Moment hierarchy for the spin-1 Heisenberg model on the line graph of the sodalite net, J = (1, 1)

Spins 1 sit on the infinite line graph of the sodalite net (a site on each of its bonds, with two sites joined if those bonds meet). Its 3D cell has twelve sites (A1 to A12), and A6(1,0,0) is A6 shifted by (1,0,0) cells. Each cell's 36 bonds form two symmetry classes:
class 1, J₁ = 1: A1–A3, A1–A5, A1–A6, A1–A10, A2–A3, A2–A7, A2–A10, A2–A11, A3–A6(1,0,0), A3–A7(0,−1,0), A4–A7, A4–A8, A4–A9, A4–A11, A5–A9(0,−1,0), A5–A10(0,0,1), A5–A12, A6–A8(−1,−1,−1), A6–A12, A7–A8(0,0,−1), A8–A12, A9–A11(−1,0,0), A9–A12, A10–A11(−1,−1,−1) (making a connected net)
class 2, J₂ = 1: A1–A2, A1–A12, A2–A4, A3–A8(0,−1,−1), A3–A10, A4–A12, A5–A6, A5–A11(−1,−1,0), A6–A7(−1,−1,0), A7–A11, A8–A9, A9–A10(0,1,1) (making squares)
H = Σ J Sᵢ·Sⱼ counts each bond once, with ħ = 1. Bound the ground-state energy per site, e.

Bounds and proved ranges are rounded outwards (lower ends down, upper ends up), and a tiny safety margin can shift even round values. Gaps and percentages come from the printed numbers.

Let c₁, c₂ be the means of ⟨S·S⟩ over each class. Then e = 2c₁ + c₂. Adding angular momenta shows 4c₁ + 2c₂ ≥ −4 on a tetrahedron (A1, A2, A3, A10). Multiplying by 0.5 gives e ≥ −2.0000.

Any state bounds e from above. These repeat a unit along the given cell vectors, perhaps with commuting or disjoint gates on top, so that interval arithmetic can evaluate them on the infinite lattice.
optimized unit | repeated by | e ≤
twelve unentangled spins | (1,0,0) (0,1,0) (0,0,1) | −1 + 10⁻⁶
twelve spins with 36 commuting gates exp(−iθSᶻSᶻ), one a bond, in local axes | (1,0,0) (0,1,0) (0,0,1) | −1.3534
two 10-site and one 4-site cluster | (1,1,2) (1,0,0) (0,1,0) | −1.3573
two 10-site and one 4-site cluster joined by six 3-site gates | (1,1,2) (1,0,0) (0,1,0) | −1.4518

The matrix ⟨P†Q⟩ over any list of operators is positive semidefinite in every state. A ground state averaged over symmetries keeps its energy, so entries can be equated under translations and 48 point operations, and many vanish or coincide by spin symmetries and time reversal. Optimizing over the remaining entries, or moments, is a semidefinite program, whose dual certificate is verified in interval arithmetic. The list is centred on A1, with 1 included, and reach is the sum of an operator's sites' distances from the centre, in bonds. For example, with A1, A3, A2 as sites 0 to 2, the matrix's real part, summed over components, includes
P \ Q | S₀ | S₁ | S₂ | iS₀×S₁ | iS₀×S₂
S₀ | 2 | c₁ | c₂ | −c₁ | −c₂
S₁ | c₁ | 2 | c₁ | c₁ | 0
S₂ | c₂ | c₁ | 2 | 0 | c₂
iS₀×S₁ | −c₁ | c₁ | 0 | 4 − c₁ − ⟨(S₀·S₁)²⟩ | 2c₁ − Re⟨(S₀·S₁)(S₀·S₂)⟩
iS₀×S₂ | −c₂ | 0 | c₂ | 2c₁ − Re⟨(S₀·S₁)(S₀·S₂)⟩ | 4 − c₂ − ⟨(S₀·S₂)²⟩

rung | operators added (how many) | moments | e ≥ | relative gap to −1.4518 | uncertified c₁, c₂ | seconds
1 | Sᵢ to reach 1 (7) | 6 | −2.0001 | 38% | −0.67, −0.67 | <0.1
2 | Sᵢ to reach 3 (62) | 69 | −2.0001 | 38% | −0.69, −0.62 | <0.1
3 | Sᵢ·Sⱼ on bonds to reach 4 (50) | 182 | −2.0001 | 38% | −0.68, −0.65 | <0.1
4 | Sᵢ×Sⱼ on bonds to reach 4 (50) | 382 | −1.6724 | 15% | −0.51, −0.65 | 0.3
5 | rank-2 SᵢSⱼ on bonds to reach 4 (50) | 382 | −1.6724 | 15% | −0.51, −0.65 | 0.3
6 | products of spins two steps apart to reach 2 (78) | 856 | −1.6637 | 15% | −0.50, −0.67 | 1
7 | three-spin products to reach 2 (60) | 1174 | −1.6522 | 14% | −0.52, −0.61 | 2
8 | Sᵢ·Sⱼ on bonds to reach 5 (94); Sᵢ×Sⱼ on bonds to reach 7 (230); rank-2 SᵢSⱼ on bonds to reach 5 (94); three-spin products to reach 3 (140) | 4332 | −1.5911 | 9.6% | −0.40, −0.79 | 51
Rank 2 is the symmetric traceless part of the tensor product, and pairs two steps apart get all three products. Three-spin products live on connected triples, as Sᵢ(Sⱼ·Sₖ) and Sᵢ·(Sⱼ×Sₖ).

Starting from rung 7's −1.6522, each group of operators is either dropped or extended by one shell, and the extensions' gains were used to choose rung 8:
operators | e ≥ if dropped | next reach (how many) | moments | e ≥ if extended
Sᵢ | −1.6886 | 4 (126) | 1813 | −1.6511
Sᵢ·Sⱼ on bonds | −1.6641 | 5 (94) | 1438 | −1.6484
Sᵢ×Sⱼ on bonds | −1.6957 | 5 (94) | 1700 | −1.6086
rank-2 SᵢSⱼ on bonds | −1.6522 | 5 (94) | 1964 | −1.6522
products of spins two steps apart | −1.6615 | 3 (198) | 1999 | −1.6500
three-spin products | −1.6637 | 3 (140) | 1995 | −1.5933
Dropping Sᵢ×Sⱼ on bonds costs most, 0.0435 or 22% of that rung's gap. Of the extensions that were run, that of three-spin products gains most, 0.0589 or 29% of that rung's gap.

Rung 8 raises the −2.0000 worked out above to −1.5911, with a separate certificate that isn't printed. So −1.5911 ≤ e ≤ −1.4518, which is 0.4518 to 0.5911 below the unentangled state's −1. Diagonalizing 12 sites with periods (1,0,0) (0,1,0) (0,0,1) gives an uncertified −1.5861. Minimizing and maximizing a mean under rung 7 and e ≤ −1.4518 bounds it too.
symmetry-averaged mean | rung 8, uncertified | best trial state | proved range
c₁ | −0.402 | −0.027 | −1.176 to 0.020
c₂ | −0.787 | −1.397 | −1.501 to 0.899
S·S on A1–A4 (2 steps) | 0.400 | not run | ≥ −1.237
S·S on A1–A7 (2 steps) | 0.089 | not run | −0.838 to 0.532
S·S on A1–A4(0,−1,0) (3 steps) | −0.104 | not run | ≥ −1.487
S·S on A1–A7(0,0,1) (3 steps) | 0.003 | not run | ≥ −1.103
S·S on A1–A1(0,1,0) (4 steps) | 0.043 | not run | not run

At other values of the spin S, rung 7 and a state with commuting gates, its repeating unit and angles chosen afresh for each row, give these bounds, beside the rung's uncertified means, all divided by S²:
S | e/S² ≥ | e/S² ≤ | relative gap | c₁ | c₂ | S·S on A1–A4
1/2 | −2.2446 | −1.7325 | 30% | −0.71 | −0.82 | 0.25
3/2 | −1.4423 | −1.2318 | 17% | −0.45 | −0.54 | 0.21
2 | −1.3350 | −1.1722 | 14% | −0.42 | −0.50 | 0.21
5/2 | −1.2697 | −1.1370 | 12% | −0.39 | −0.48 | 0.20
3 | −1.2258 | −1.1136 | 10% | −0.38 | −0.47 | 0.20